Building Bazley's bound for ¹Σ⁺, ³Σ⁺ and ³Π in BeH₃⁵⁺ (line with spacings R, 3R/2 and R, R = 1.25 bohr)

Two electrons move in the continuum around fixed nuclei: H(1), Be, H(2) and H(3) lie on a line in that order, with spacings R, 3R/2 and R, where R = 1.25. In atomic units Ĥ = h₁ + h₂ + 1/r₁₂, with h = −∇²/2 − 1/r_H(1) − 4/r_Be − 1/r_H(2) − 1/r_H(3). Energies omit the nuclear repulsion, 1/1.25 + 4/1.25 + 4/1.875 + 1/3.125 + 4/3.125 + 1/4.375 ≈ 7.962. The point group is C∞v, of whose rotations about the z axis only multiples of 45° are used to sort the states. In each of the sectors ¹Σ⁺ (totally symmetric), ³Σ⁺ and ³Π (transforming like x), the levels are E₀ ≤ E₁ ≤ …, with each multiplet counted once. Which configurations carry the lower bound on E₀?

Bounds are rounded outwards (lower ones down, upper ones up). Gaps and percentages come from the printed numbers.

The states of h below −1.51 are counted by the eigenvalues above 1 of its Birman–Schwinger kernel. Expanding that in 1540 Sturmians, with a bound on the rest, shows that eigenvalue number 19 is at most 0.959, so there are only 18: 8×σ + 4×π + δ. Gaussian orbitals |i⟩ approximate those, and 7×σ + 3×π + δ more, marked °, allow for correlation. Bounds on their residuals prove h ≥ Σ eᵢ|i⟩⟨i| − 1.51(1 − P), where P projects on all 33. These are the main ones used below, with their radius about the centre of charge, their mean inverse distance from each kind of centre (which shows where they sit) and their e:

orbital | √⟨r²⟩ | ⟨1/r_H(1)⟩ | ⟨1/r_Be⟩ | ⟨1/r_H(2)⟩ | ⟨1/r_H(3)⟩ | e
1σ | 0.693 | 0.80 | 4.00 | 0.53 | 0.32 | −9.657
2σ | 1.48 | 1.11 | 0.99 | 0.66 | 0.36 | −3.961
3σ | 1.59 | 0.77 | 0.97 | 0.82 | 0.44 | −3.700
1π | 1.35 | 0.66 | 1.07 | 0.49 | 0.31 | −3.447
4σ | 2.0 | 0.39 | 0.68 | 0.95 | 0.88 | −2.875
5σ | 2.3 | 0.66 | 0.58 | 0.56 | 0.51 | −2.250
2π | 2.1 | 0.47 | 0.55 | 0.60 | 0.43 | −2.238
6σ | 2.9 | 0.61 | 0.58 | 0.39 | 0.37 | −1.923
3π | 2.7 | 0.48 | 0.57 | 0.35 | 0.27 | −1.883
7σ | 2.8 | 0.33 | 0.54 | 0.48 | 0.57 | −1.778
4π | 2.9 | 0.38 | 0.41 | 0.45 | 0.44 | −1.568
5π° | 1.9 | 0.76 | 1.14 | 0.44 | 0.29 | −0.871
6π° | 2.3 | 0.48 | 0.82 | 0.49 | 0.31 | −0.856
11σ° | 2.2 | 0.60 | 1.33 | 0.49 | 0.31 | −0.630
12σ° | 2.1 | 1.61 | 0.91 | 0.41 | 0.31 | −0.543
7π° | 1.3 | 0.85 | 2.19 | 0.52 | 0.32 | 0.975
15σ° | 0.98 | 0.81 | 5.30 | 0.58 | 0.34 | 4.430

Without repulsion a configuration has its bare energy, the sum of its e. A state with an electron outside P is only known to lie above −9.657 − 1.51 = −11.167, a ceiling on every bound from these orbitals. Bazley's projection restores part of the repulsion: by Cauchy–Schwarz, 1/r₁₂ is at least the operator that is (Q r₁₂ Q)⁻¹ on a set Q of configurations and 0 elsewhere, so that replacement lowers every level. A bound is set either by an eigenvalue of the matrix inside Q or by something left outside. Q starts from the lowest configuration. Each later step adds the lowest one outside if that holds the bound down, and otherwise the one that gains most at that step. The first few give a certificate: with their bare energies D on a diagonal and a rounded matrix M ≥ Q r₁₂ Q, completing squares in D + M⁻¹ − x leaves as many negative ones as there are eigenvalues below x. That is done with the exact M⁻¹ and shown rounded, without terms under 0.0005, and rounding M and x can leave it a little below the table's row for the same configurations. The conclusions use each table's last row, and not these short certificates.

¹Σ⁺ has 15·16/2 (σ⊗σ) + 7·8/2 (π⊗π) + 2·3/2 (δ⊗δ) = 151 configurations. From above, 128 correlated Gaussians give −16.9665, which leaves 2.3475 to recover from bare (1σ)².

added to Q | its bare energy | bound set by | E₀ ≥ | recovered
(1σ)² | −9.657 − 9.657 = −19.314 | Q's matrix | −17.487 | 77.8%
1σ 3σ | −9.657 − 3.700 = −13.357 | Q's matrix | −17.444 | 79.7%
1σ 15σ° | −9.657 + 4.430 = −5.227 | Q's matrix | −17.405 | 81.3%
1σ 11σ° | −9.657 − 0.630 = −10.287 | Q's matrix | −17.376 | 82.6%
1σ 4σ | −9.657 − 2.875 = −12.532 | Q's matrix | −17.346 | 83.8%
1σ 7σ | −9.657 − 1.778 = −11.435 | Q's matrix | −17.306 | 85.5%
1σ 6σ | −9.657 − 1.923 = −11.580 | Q's matrix | −17.296 | 86.0%
all 151 |  | Q's matrix | −17.148 | 92.3%

For the first three, with x = −17.408:

rows of M | rows of M⁻¹, to four decimals | diagonal of D + M⁻¹ − x
0.548  −0.151  −0.087 | 1.9199  0.2000  0.2520 | 0.0139
−0.151  1.564  −0.091 | 0.2000  0.6649  0.1060 | 4.7159
−0.087  −0.091  0.735 | 0.2520  0.1060  1.4035 | 13.5845

The quadratic form is about 13.584(v₃ + 0.019v₁ + 0.008v₂)² + 4.715(v₂ + 0.042v₁)² + 0.0010v₁². Outside Q nothing is below 1σ 2σ at −13.618, so E₀ ≥ −17.408, against the table's −17.405.

³Σ⁺ has 15·14/2 (σ⊗σ) + 7·6/2 (π⊗π) + 2·1/2 (δ⊗δ) = 127 configurations. From above, 256 correlated Gaussians give −12.8094, which leaves 0.8086 to recover from bare 1σ 2σ.

added to Q | its bare energy | bound set by | E₀ ≥ | recovered
1σ 2σ | −9.657 − 3.961 = −13.618 | 1σ 3σ | −13.357 | 32.3%
1σ 3σ | −9.657 − 3.700 = −13.357 | Q's matrix | −12.886 | 90.5%
1σ 4σ | −9.657 − 2.875 = −12.532 | Q's matrix | −12.873 | 92.1%
1σ 6σ | −9.657 − 1.923 = −11.580 | Q's matrix | −12.866 | 93.0%
1σ 5σ | −9.657 − 2.250 = −11.907 | Q's matrix | −12.859 | 93.9%
2σ 3σ | −3.961 − 3.700 = −7.661 | Q's matrix | −12.854 | 94.5%
1σ 12σ° | −9.657 − 0.543 = −10.200 | Q's matrix | −12.851 | 94.9%
all 127 |  | Q's matrix | −12.818 | 98.9%

For the first three, with x = −12.874:

rows of M | rows of M⁻¹, to four decimals | diagonal of D + M⁻¹ − x
1.336  −0.126  0.287 | 0.7725  0.0406  −0.0940 | 0.0285
−0.126  1.586  −0.350 | 0.0406  0.6555  0.0987 | 0.1725
0.287  −0.350  2.207 | −0.0940  0.0987  0.4810 | 0.8230

The quadratic form is about 0.823(v₃ − 0.114v₁ + 0.120v₂)² + 0.161(v₂ + 0.323v₁)² + 0.0010v₁². Outside Q nothing is below 1σ 5σ at −11.907, so E₀ ≥ −12.874, against the table's −12.873.

³Π has 15·7 (σ⊗π) + 7·2 (π⊗δ) = 119 configurations. From above, 256 correlated Gaussians give −12.2037, which leaves 0.9003 to recover from bare 1σ 1π.

added to Q | its bare energy | bound set by | E₀ ≥ | recovered
1σ 1π | −9.657 − 3.447 = −13.104 | Q's matrix | −12.305 | 88.7%
1σ 3π | −9.657 − 1.883 = −11.540 | Q's matrix | −12.285 | 91.0%
1σ 6π° | −9.657 − 0.856 = −10.513 | Q's matrix | −12.272 | 92.4%
1σ 7π° | −9.657 + 0.975 = −8.682 | Q's matrix | −12.267 | 93.0%
1σ 5π° | −9.657 − 0.871 = −10.528 | Q's matrix | −12.261 | 93.6%
3σ 1π | −3.700 − 3.447 = −7.147 | Q's matrix | −12.256 | 94.2%
1σ 4π | −9.657 − 1.568 = −11.225 | Q's matrix | −12.254 | 94.4%
all 119 |  | Q's matrix | −12.217 | 98.5%

For the first three, with x = −12.273:

rows of M | rows of M⁻¹, to four decimals | diagonal of D + M⁻¹ − x
1.252  −0.348  −0.149 | 0.8545  0.1508  0.1163 | 0.0235
−0.348  2.461  −0.634 | 0.1508  0.4708  0.1674 | 1.2038
−0.149  −0.634  1.917 | 0.1163  0.1674  0.5861 | 2.3461

The quadratic form is about 2.346(v₃ + 0.050v₁ + 0.071v₂)² + 1.192(v₂ + 0.120v₁)² + 0.0007v₁². Outside Q nothing is below 1σ 2π at −11.895, so E₀ ≥ −12.273, against the table's −12.272.

Taking out of the full Q every configuration with an orbital of one symmetry lowers the bounds by:

orbitals | ¹Σ⁺ | ³Σ⁺ | ³Π
σ | 2.166 (to bare (1σ)²) | 0.800 (to bare 1σ 2σ) | 0.887 (to bare 1σ 1π)
π | 0.060 | 0.006 | 0.887 (to bare 1σ 1π)
δ | 0.001 | under 0.001 | 0.009

The full bounds took 23 s. In the vector that attains each (uncertified), the slack comes from the projected repulsion and from replacing h by e. Those two parts reach from the unrounded bound up to that vector's own true energy, and so need not add up to the gap to the Gaussians' upper bound. That gap is also given relative to the ionization energy (the ion's ground energy, from a separate trial function, less this level's upper bound: −9.655 + 16.966 = 7.311 for ¹Σ⁺, −9.655 + 12.809 = 3.154 for ³Σ⁺, −9.655 + 12.203 = 2.548 for ³Π).

sector | leading weights | true − projected repulsion | ⟨h₁ + h₂⟩ − bare | gap
¹Σ⁺ | (1σ)² 0.988, 1σ 3σ 0.0057 | 2.2631 − 2.0761 = 0.1870 | 0.0118 | 0.1815 (2.5%)
³Σ⁺ | 1σ 2σ 0.788, 1σ 3σ 0.164, 1σ 4σ 0.037 | 0.7009 − 0.6961 = 0.0048 | 0.0050 | 0.0086 (0.27%)
³Π | 1σ 1π 0.966, 1σ 3π 0.021, 1σ 2π 0.0060 | 0.8364 − 0.8278 = 0.0086 | 0.0080 | 0.0133 (0.52%)